CH₃ torsion in 1-methylaziridine: the A–E splitting

The CH₃ group of 1-methylaziridine (SMILES CN1CC1) turns about its C–N bond. In cm⁻¹, on 2π-periodic functions,

H = −5.79 d²/dφ² + V, V = 1270(1 − cos 3φ)/2 − 17(1 − cos 6φ)/2.

V was fitted to MP2/def2-TZVP energies along a relaxed scan, and F = 5.79 comes from the reduced moment of inertia; the rounded numbers define H.

H mixes the waves exp(imφ) only within a class of m modulo 3. Let E_A and E_E be the lowest levels for m ≡ 0 and m ≡ 1, and bound δ = E_E − E_A. All claims are about this model, not about experiment.

Bounds, including derived ones, are rounded outwards (lower ones down, upper ones up). Widths, ratios and the difference of two Ritz values come from the printed numbers.

With c = cos 3φ, V = 618 − 635c + 17c² ≥ 0. The positive function exp(bc) has local energy Hψ/ψ = V + 52.11(bc − b²(1 − c²)). At b = 2.3 that is 342.3381 − 515.147c + 292.6619c², least at c = 0.880, so by Barta's inequality both levels are at least 115.64.

In plane waves the diagonal is 5.79m² + 626.5, and m is coupled to m ± 3 by −317.5 and to m ± 6 by 4.25. For E_E keep the 5 waves m = −5, −2, 1, 4, 7, whose diagonal entries are 771.25, 649.66, 632.29, 719.14, 910.21. The lowest eigenvector of this block is about (0.274, 0.556, 0.630, 0.435, 0.175), and gives E_E ≤ 136.5.

Since V ≥ 0 and E_E ≤ 136.5, on the omitted waves H − E_E is at least the diagonal matrix 5.79m² − 136.5, which is 234.06 at m = −8, 442.5 at m = 10, 564.09 at m = −11 and 842.01 at m = 13, and larger beyond. Eliminating them (a Schur complement) therefore takes at most Σₘ H_am H_mb/(5.79m² − 136.5) from the block, as a matrix in a and b. The corners lose 317.5²/234.06 + 4.25²/564.09 = 430.72 at m = −5 and 317.5²/442.5 + 4.25²/842.01 = 227.83 at m = 7; the off-diagonal entries beside them lose −5.77 and −3.05, and the diagonal loses 0.0772 at m = −2 and 0.0408 at m = 4. With 55.4 subtracted from its diagonal, the lowered block has the positive pivots 285.1, 253.4, 190.5, 151.8, 4.2. So E_E ≥ 55.4.

Keeping more waves of least |m| in each class gives (fewer than 3 do not bound δ, and are left out):

waves | E_A | E_E | δ | width/final δ | time
3 | [−27020, 205] | ≤ 209.4 | no bound | – | 6 ms
5 | [91.1, 134.3] | [55.4, 136.5] | [−79, 46] | 1.6×10⁷ | 20 ms
7 | [121.3, 123.4] | [120.5, 123.8] | [−2.9, 2.5] | 690000 | 30 ms
9 | [122.284, 122.349] | [122.26, 122.38] | [−0.09, 0.10] | 24000 | 50 ms
11 | [122.3064, 122.3077] | [122.3060, 122.3086] | [−0.0017, 0.0022] | 500 | 60 ms
13 | [122.306766, 122.306779] | [122.306769, 122.306802] | [−1.0×10⁻⁵, 3.6×10⁻⁵] | 5.9 | 90 ms
15 | [122.306768627, 122.306768704] | [122.30677640, 122.30677663] | [7.69×10⁻⁶, 8.01×10⁻⁶] | 0.041 | 100 ms
17 | [122.30676863960, 122.30676863989] | [122.30677643932, 122.30677644030] | [7.7994×10⁻⁶, 7.8007×10⁻⁶] | 0.00017 | 100 ms
19 | [122.306768639644, 122.306768639646] | [122.306776439461, 122.306776439465] | [7.799815×10⁻⁶, 7.799821×10⁻⁶] | 7.7×10⁻⁷ | 200 ms

With 3 waves the omitted floor, 144.75 at |m| = 5, is not above the rounded upper bound 209.4, so E_E has no Schur bound. Barta's bound misses E_A by 6.7, or 860000 times δ, and the Schur bound overtakes it with 7 waves. The two levels' brackets separate with 15 waves. The difference of two Ritz values is no bound: with 13 waves it is 2.3×10⁻⁵. For 1-methylaziridine the splitting is 233.83 to 233.84 kHz, 1.35×10⁻⁶ of the free rotor's value 5.79 cm⁻¹.

Changing one thing at a time:

change | waves | E_A | δ | lower end/7.799815×10⁻⁶
CD₃ (F = 3.16) | 23 | [90.920, 90.921] | [6.691×10⁻⁹, 6.692×10⁻⁹] | 0.000858
CT₃ (F = 2.29) | 27 | [77.597, 77.598] | [6.062×10⁻¹¹, 6.063×10⁻¹¹] | 7.77×10⁻⁶
cos 6φ term dropped | 19 | [125.28, 125.29] | [6.93228×10⁻⁶, 6.93231×10⁻⁶] | 0.889
coefficient 1270 lowered to 1100 | 17 | [113.19, 113.20] | [2.756×10⁻⁵, 2.757×10⁻⁵] | 3.53
coefficient 1270 raised to 1500 | 19 | [133.68, 133.69] | [1.589×10⁻⁶, 1.590×10⁻⁶] | 0.204

Without the term in cos 6φ H is Mathieu's operator with q = 1270/52.11 ≈ 24.3715. The deep-well formula 312.66·√(2/π)·q^(3/4)·exp(−4√q) gives 7.264×10⁻⁶, which is 1.05 times the certified 6.93228×10⁻⁶.

Gaps and ratios use the printed bounds unless stated. Intermediate decimals and uncertified values are each rounded from full precision. The final splitting is the row with 19 waves.